Deep tunnelling of CD₃ in (E)-prop-1-en-1-ol

The CD₃ group of (E)-prop-1-en-1-ol (SMILES C/C=C/O), with the dihedral C–C–O–H near 0°, turns about its C–C bond. In cm⁻¹, on 2π-periodic functions,

H = −4.19 d²/dφ² + V, V = 733(1 − cos 3φ)/2 − 5(1 − cos 6φ)/2.

V was fitted to MP2/def2-TZVP energies along a relaxed scan, and F = 4.19 comes from the reduced moment of inertia; the rounded numbers define H.

The ground state, of energy E₀, has period 2π/3. The lowest level whose state gains a phase exp(2πi/3) over that angle lies higher by δ. Bound δ without subtracting two energies. All claims are about this model, not about experiment.

Bounds on E₀, δ and the integrals M and R are rounded outwards (lower ones down, upper ones up), but the tabulated q± and ψ± to the nearest. Ratios, percentages and bounds on δ come from the printed numbers.

Put θ = 3φ, let ψ be the ground state, and write M = ∫ψ² dθ and R = ∫ψ⁻² dθ over one period. Write the other state as fψ, with f(θ + 2π) = exp(2πi/3)f(θ). Then δ = min 37.71∫ψ²|f′|²/∫ψ²|f|². Over any period f changes by √3|f|, so by Cauchy–Schwarz 3|f|² ≤ R∫ψ²|f′|², and δ ≥ 113.13/(MR). Since 4·5 < 733, V rises all the way from θ = 0 to π, and ψ falls. Now try f = 1 + (exp(2πi/3) − 1)t, with t(θ) = R⁻¹∫₀^θ ψ⁻². It has |f|² = 1 − 3t(1 − t), and ψ²t ≤ θ/R up to π, so ∫ψ²|f|² ≥ M − 3π²/R and δ ≤ 113.13/(MR − 3π²).

A rough E₀ is enough. With c = cos θ, exp(2.05c) has local energy 203.0237 − 289.1945c + 163.4763c² ≥ 75.1, which is Barta's lower bound. The state cos^8(θ/2) has ⟨c⟩ = 8/9 and energy 37.71·8²/60 + 733/18 − 5·17/(9·10) ≈ 40.22 + 40.72 − 0.94. So 75.1 ≤ E₀ ≤ 80.1.

Start at the barrier top with ψ = 1, ψ′ = 0, and follow ψ″ = qψ, q = (V − E₀)/37.71, into the well. By Sturm's comparison a larger q makes ψ larger. On 6 steps of 30°, use q₊ = (max V − 75.1)/37.71 or q₋ = (min V − 80.1)/37.71, with values of ψ± at each step's end:

θ | V | q₋ | q₊ | ψ₋ | ψ₊
180° to 150° | 733.0 to 682.6 | 15.98 | 17.45 | 4.12 | 4.51
150° to 120° | 682.6 to 546.0 | 12.35 | 16.11 | 27.2 | 37.2
120° to 90° | 546.0 to 361.5 | 7.462 | 12.49 | 129 | 252
90° to 60° | 361.5 to 179.5 | 2.636 | 7.595 | 390 | 1210
60° to 30° | 179.5 to 47.9 | −0.8552 | 2.768 | 696 | 3710
30° to 0° | 47.9 to 0.0 | −2.124 | −0.7226 | held | 6760

The first entries are cosh(3.997π/6) and cosh(4.177π/6). ψ₋ is held constant from the step on which it would turn down, since the true ψ keeps rising. Integrating exactly, M ≤ 2∫ψ₊² ≤ 3.72×10⁷ and R ≤ 2∫ψ₋⁻² ≤ 0.502, which already proves δ ≥ 6.05×10⁻⁶ cm⁻¹. The table refines the steps, and its starred rows use 79.741 ≤ E₀ ≤ 79.742, from 11 plane waves and a Schur complement.

steps | M | R | δ | upper/lower | time
6 | [912000, 3.72×10⁷] | [0.479, 0.502] | [6.05×10⁻⁶, 0.000259] | 43 | 2 ms
20 | [3690000, 1.22×10⁷] | [0.4799, 0.4849] | [1.91×10⁻⁵, 6.39×10⁻⁵] | 3.3 | 2 ms
100 | [5700000, 8030000] | [0.4806, 0.4831] | [2.91×10⁻⁵, 4.13×10⁻⁵] | 1.42 | 9 ms
500 | [6210000, 7380000] | [0.4807, 0.4828] | [3.17×10⁻⁵, 3.79×10⁻⁵] | 1.20 | 40 ms
2500 | [6320000, 7260000] | [0.4808, 0.4828] | [3.22×10⁻⁵, 3.73×10⁻⁵] | 1.16 | 200 ms
2500* | [6380000, 6435000] | [0.482574, 0.482597] | [3.642×10⁻⁵, 3.675×10⁻⁵] | 1.0091 | 200 ms
20000* | [6403600, 6410700] | [0.4825838, 0.4825870] | [3.6567×10⁻⁵, 3.6609×10⁻⁵] | 1.0011 | 1.4 s

At 2500 steps the rough E₀ accounts for 94% of ln(upper/lower). In the end E₀ is known to 0.001 cm⁻¹ and δ to 4.2×10⁻⁸, or 0.11% of itself; subtraction would need both levels to 10 digits (uncertified, it gives 3.6588×10⁻⁵). Half a tunnelling period of the CD₃ group in (E)-prop-1-en-1-ol is about 4.6×10⁻⁷ s. Mathieu's deep-well formula 226.26·√(2/π)·s^(3/4)·exp(−4√s), with s = 733/37.71 ≈ 19.4378 and the term −5(1 − cos 6φ)/2 ignored, gives 3.67×10⁻⁵, or 1.00 times the lower bound.

Gaps and ratios use the printed bounds unless stated. Intermediate decimals and uncertified values are each rounded from full precision. The final bounds are the row with 20000 steps, and the worked staircase is the first row.